Free energy of the spin-½ XY ferromagnet on the maple-leaf lattice at T = 4

The infinite maple-leaf lattice has sites A to F in each cell (x,y). The bonds are A–B, A–C, A–D, A–E(0,−1), A–F(0,−1), B–C, B–D(−1,0), B–E(−1,0), B–F(0,−1), C–D, C–E(−1,0), C–F, D–E, D–F, E–F and their translates, where a bare letter means cell 0. Each site has Pauli matrices X, Y, Z, and H is the sum of −XᵢXⱼ − YᵢYⱼ over bonds. Bound f = −T ln tr e^(−H/T) per site.

Bounds are rounded outwards (lower ones down, upper ones up). Gaps and their scale Δ come from the printed numbers, and Δ is rounded up.

Cover the lattice with copies of a tile of N sites. The product of their Gibbs states gives Nf ≤ −T ln tr e^(−H_tile/T) + ⟨cut bonds⟩ (Gibbs–Bogoliubov). For a lower bound, put bonds related by H's symmetries in one class, and divide each coupling in the tile by the share of its class that the tiles keep. H is then the mean of that tiling's symmetric images, and as f is concave in H, Nf is at least the scaled tile's free energy.

The tile 1 = E(−1,0), 2 = A, 3 = B, 4 = C, 5 = D, 6 = F has the trace e^(2.79) + 2e^(2.49) + e^(1.76) + 2e^(1.61) + 2e^(1.49) + … ≈ 122.84, and the cut bonds average zero, so f ≤ −3.2072. Scaling 1–3, 2–3, 2–4, 3–4, 4–5, 5–6 by 3/2 and 1–4, 2–5, 4–6 by 2 makes the trace e^(4.65) + 2e^(4.16) + e^(2.84) + 2e^(2.68) + 2e^(2.38) + … ≈ 383.0, so f ≥ −3.9654.

These are the bounds from the most compact tiles found, with times that leave out that search.
N | bonds kept | f ≥ | f ≤ | time
6 | 9 of 15 | −3.9654 | −3.2072 | 0.02 s
12 | 21 of 30 | −3.8141 | −3.2831 | 2 s

Now order the sites by y, then x, then letter. Give each a shield, a few earlier sites, and let h be its bonds to earlier sites. By strong subadditivity, f is at least the mean over sites of ⟨h⟩ − T[S(site and shield) − S(shield)]. Each term alone is at least −T ln λmax(R), where R is e^(−h/T) traced over the site.
A has the earlier neighbours F(0,−1), E(0,−1), and R has eigenvalues 2.000, 2.261 (×2), 2.521. Its shield then grows by E(−1,0), D(−1,0), F(1,−1).
B has the earlier neighbours A, E(−1,0), D(−1,0), F(0,−1), and R has eigenvalues 2.000 (×2), 2.261 (×6), 2.521 (×3), 2.543 (×2), 3.392 (×2), 3.697. Its shield then grows by F(1,−1).
C has the earlier neighbours B, A, E(−1,0), and R has eigenvalues 2.128 (×4), 2.399 (×2), 2.942 (×2). Its shield then grows by F(1,−1), E(1,−1).
D has the earlier neighbours C, A, and R has eigenvalues 2.000, 2.261 (×2), 2.521. Its shield then grows by F(1,−1), E(1,−1), F(2,−1).
E has the earlier neighbour D, and R = 2.128. Its shield then grows by F(1,−1), C, E(1,−1), F(2,−1).
F has the earlier neighbours E, D, C, and R has eigenvalues 2.128 (×4), 2.399 (×2), 2.942 (×2). Its shield then grows by F(−1,0), E(−1,0).
So −(2/3) ln(2.521 × 3.697 × 2.942 × 2.521 × 2.128 × 2.942) gives f ≥ −4.05. The Markov entropy decomposition instead minimizes that mean over density matrices that agree wherever their images under H's symmetries overlap, with shields grown to k sites. Its gap to the best tiling's f ≤ −3.2831 is given relative to Δ = 0.766, the most that the best lower bound lets f lie below −T ln 2.
k | unknown averages | f ≥ | gap/Δ | time
1 | 80 | −3.6989 | 54% | 0.5 s
2 | 80 | −3.6724 | 51% | 0.5 s
3 | 119 | −3.5886 | 40% | 0.4 s
4 | 320 | −3.5528 | 35% | 0.8 s
5 | 1377 | −3.5383 | 33% | 6 s

These are some uncertified averages in the density matrices that attain those bounds.
average | k = 1 | k = 2 | k = 5
⟨XX⟩ on A, B | 0.380 | 0.375 | 0.339
⟨XX⟩ on A, D | 0.372 | 0.362 | 0.300
⟨XX⟩ on A, F(0,−1) | 0.379 | 0.357 | 0.331
⟨XX⟩ on A, E(−1,0) | 0.559 | 0.556 | 0.170
⟨XX⟩ on A, D(−1,0) | 0.439 | 0.438 | 0.131
⟨XX⟩ on E(−1,0), F(0,−1) | 0.439 | 0.264 | 0.126
⟨XX⟩ on D(−1,0), F(0,−1) | 0.561 | 0.500 | 0.114

With translations as the only lattice symmetry, k = 3 gives −3.6017. For comparison, the high-temperature series −T ln 2 − (5/2)T⁻¹ − (8/3)T⁻² + (3/4)T⁻³ is no bound. It is set beside the bounds on f here.
T | k = 3 ≥ | tiles ≤ | series
16 | −11.265 | −11.206 | −11.257
8 | −5.917 | −5.787 | −5.898
4 | −3.589 | −3.283 | −3.553
2 | −2.971 | −2.353 | −3.209
1 | −2.949 | −2.113 | −5.110